Boundary terms in a cluster bound for the infinite-U Hubbard model on a chain with triangles and four sites per cell at n = 3/8

Spin-½ electrons move on an infinite one-dimensional lattice with sites A, B, C and D in each cell, and the operators c are projected so that no site is doubly occupied. Each cell's bonds, with the far end's cell offset in brackets, are of five types:
  α: A–C, A–D
  β: B–C, B–D
  γ: C–D
  δ: A–C(1), D–A(1)
  ζ: D–C(1)
Coordination numbers are 4 for A, 2 for B, and 5 for C and D.

  H = −Σ_bonds t T_ij,

with T_ij = Σ_σ (c†_iσ c_jσ + h.c.) and n_i = n_i↑ + n_i↓. Here t = 1. There are n = 3/8 electrons per site, or 3/2 per cell, and e is the ground-state energy per site.

Take the cluster A0 B0 C0 D0 A1 C1, with sites numbered 1 to 6 in that order. Sites are named by position, so B1 is site B of cell 1. Which equalities between the means of equivalent operators raise its lower bound on e most, starting from equal weights?

Bounds are rounded outwards (lower ones down, upper ones up). Gaps and percentages come from the printed numbers.

Averaging a ground state over the lattice's symmetries keeps its energy and gives equivalent terms equal means. The equivalent sites are C ~ D. So if a cluster operator h has the same total coefficient, for each type of term, as one cell of H − μ Σ n_i, then 4e − 1.5μ = ⟨h⟩, which is at least the lowest level λ of h over all sectors of particle number and Sᶻ. Each bound has its own best μ, and a cluster's means refer to a mixture of the lowest states of h with the right density. The cluster has the bonds α 13 14 56, β 23 24, γ 34, δ 16 45, ζ 46. Equal weights give
  h = −(2/3)(T_13 + T_14 + T_56) − (T_16 + T_23 + T_24 + T_34 + T_45 + T_46) − μ[0.5(n_1 + n_5) + n_2 + (2/3)(n_3 + n_4 + n_6)],
and e ≥ −1.1168 at μ ≈ −0.12. The largest sector has 90 states. Some of the means that should agree are (uncertified)
  T_13 0.509, T_14 0.531, T_56 0.547;
  T_23 0.637, T_24 0.519;
  T_16 0.621, T_45 0.525;
  n_1 0.369, n_5 0.315;
  n_3 0.390, n_4 0.435, n_6 0.393.

Upper bounds come from trial states. Uncorrelated sites, filled at random, have energy 0. A Fermi sea with one fixed spin direction on each site (a net spin of 0.19 per site) gives e ≤ −0.8069. Matrix-product states of bond dimension 16, 40 and 100 give e ≤ −0.9567, −0.9629 and −0.9642. A gap is the distance from a lower bound to −0.9642, relative to the energy 0.9642 gained over the uncorrelated sites.

If operators F and G are equivalent in the lattice, a multiple of F − G may be added to h, and the best one forces ⟨F⟩ = ⟨G⟩. We write S_i for the spin at i and S_ij = ½ c†_i σ c_j + h.c. (σ being the Pauli matrices). For the five types of operator whose means disagree most, among simple ones on up to three orbitals, imposing just the most violated relation gives
  T_23 − T_24, with mean 0.118: e ≥ −1.1123;
  n_4 T_23 − n_3 T_24, with mean 0.097: e ≥ −1.1079;
  T_16 − T_45, with mean 0.096: e ≥ −1.1140;
  n_4 T_16 − n_6 T_45, with mean 0.093: e ≥ −1.1095;
  n_4 T_12 − n_3 T_12, with mean 0.060: e ≥ −1.1131.
Each step below makes such trials and keeps the best, reoptimizing all coefficients. An arrow is a translation, and ~ another symmetry.
step | F | G | their sites | ⟨F⟩, ⟨G⟩ before | both after | lower bound | its rise as a share of the starting gap
1 | n_4 T_23 | n_3 T_24 | D0 B0 C0 ~ C0 B0 D0 | 0.207, 0.110 | 0.173 | −1.1079 | 5.8%
2 | n_4 T_16 | n_6 T_45 | D0 A0 C1 ~ C1 D0 A1 | 0.220, 0.123 | 0.182 | −1.1003 | 5.0%
3 | T_56 | T_14 | A1 C1 ~ A0 D0 | 0.570, 0.511 | 0.528 | −1.0990 | 0.9%
4 | T_16 | T_45 | A0 C1 ~ D0 A1 | 0.594, 0.518 | 0.547 | −1.0969 | 1.4%
5 | n_3 | n_6 | C0 → C1 | 0.452, 0.388 | 0.420 | −1.0952 | 1.1%
6 | S_1·S_3 | S_1·S_4 | A0 C0 ~ A0 D0 | −0.045, −0.076 | −0.066 | −1.0919 | 2.2%
7 | S_2·S_14 | S_2·S_13 | B0 A0 D0 ~ B0 A0 C0 | −0.103, −0.118 | −0.109 | −1.0913 | 0.4%
8 | S_6·S_15 | S_4·S_15 | C1 A0 A1 ~ D0 A0 A1 | −0.085, −0.101 | −0.095 | −1.0908 | 0.3%
9 | T_23 | T_24 | B0 C0 ~ B0 D0 | 0.577, 0.564 | 0.570 | −1.0905 | 0.2%

At step 2 the largest mismatch, 0.126 between T_16 and T_45, would have gained 0.0045, against 0.0076 for the one kept. Steps 1, 2, 6, 7 and 8 bring in operators that h did not contain. Rounded to three decimals, the final certificate, at μ = 0.034, adds to h
  0.749(n_4 T_23 − n_3 T_24) + 0.125(n_4 T_16 − n_6 T_45) + 0.324(T_56 − T_14) + 0.393(T_16 − T_45) + 0.211(n_3 − n_6) + 0.644(S_1·S_3 − S_1·S_4) + 0.341(S_2·S_14 − S_2·S_13) + 0.352(S_6·S_15 − S_4·S_15) + 0.187(T_23 − T_24).
With 0, 1, 2, … electrons the lowest levels are about 0.00, −3.05, −4.413, −4.413, −4.23, −3.60, −0.69. The proved minimum gives e ≥ [−4.4130 + 0.034 × 1.5]/4 = −1.0905.

Optimizing the weights of H's terms imposes 7 relations and gives −1.0944. Whole families add to that:
family | more relations | lower bound | share of that gap closed
+ S_k·S_ij | 11 | −1.0888 | 4.3%
+ S_i·S_j | 4 | −1.0905 | 3.0%
+ n_k S_i·S_j | 11 | −1.0915 | 2.2%
+ n_i n_j | 4 | −1.0919 | 1.9%
+ n_k T_ij | 11 | −1.0937 | 0.5%
+ n_k n_i n_j | 3 | −1.0941 | 0.2%
+ the families on up to two orbitals together | 8 | −1.0904 | 3.1%
+ the families on up to three orbitals together | 44 | −1.0876 | 5.2%
The single families' largest mismatches at the optimized weights are S_3·S_14 −0.114 against S_4·S_13 −0.144; S_1·S_3 −0.041 against S_5·S_6 −0.072; n_4 S_1·S_3 0.00001 against n_3 S_1·S_4 −0.007; n_5 n_6 0.097 against n_1 n_3 0.083; n_2 T_14 0.148 against n_2 T_13 0.142; n_4 n_5 n_6 0.012 against n_1 n_4 n_6 0.008.
The last row took 0.6 s from a warm start, and the nine chosen relations reach 90% of its gain over their starting point.

The gap 0.1234 of the best bound splits among the terms of H by the difference of their uncertified means:
term | coefficient per site | mean in the bound | in the best trial state | part of the gap
T_ij on α bonds | −0.5 | 0.549 | 0.535 | 0.007
T_ij on β bonds | −0.5 | 0.565 | 0.525 | 0.020
T_ij on γ bonds | −0.25 | 0.517 | 0.476 | 0.010
T_ij on δ bonds | −0.5 | 0.530 | 0.397 | 0.067
T_ij on ζ bonds | −0.25 | 0.544 | 0.468 | 0.019

Result: −1.0876 ≤ e ≤ −0.9642, a gap of 13%. The lower bound comes from adding the families on up to three orbitals together, by a separate certificate that is not shown. The best mean-field energy found, −0.8069, is too high by 0.1573 to 0.2807.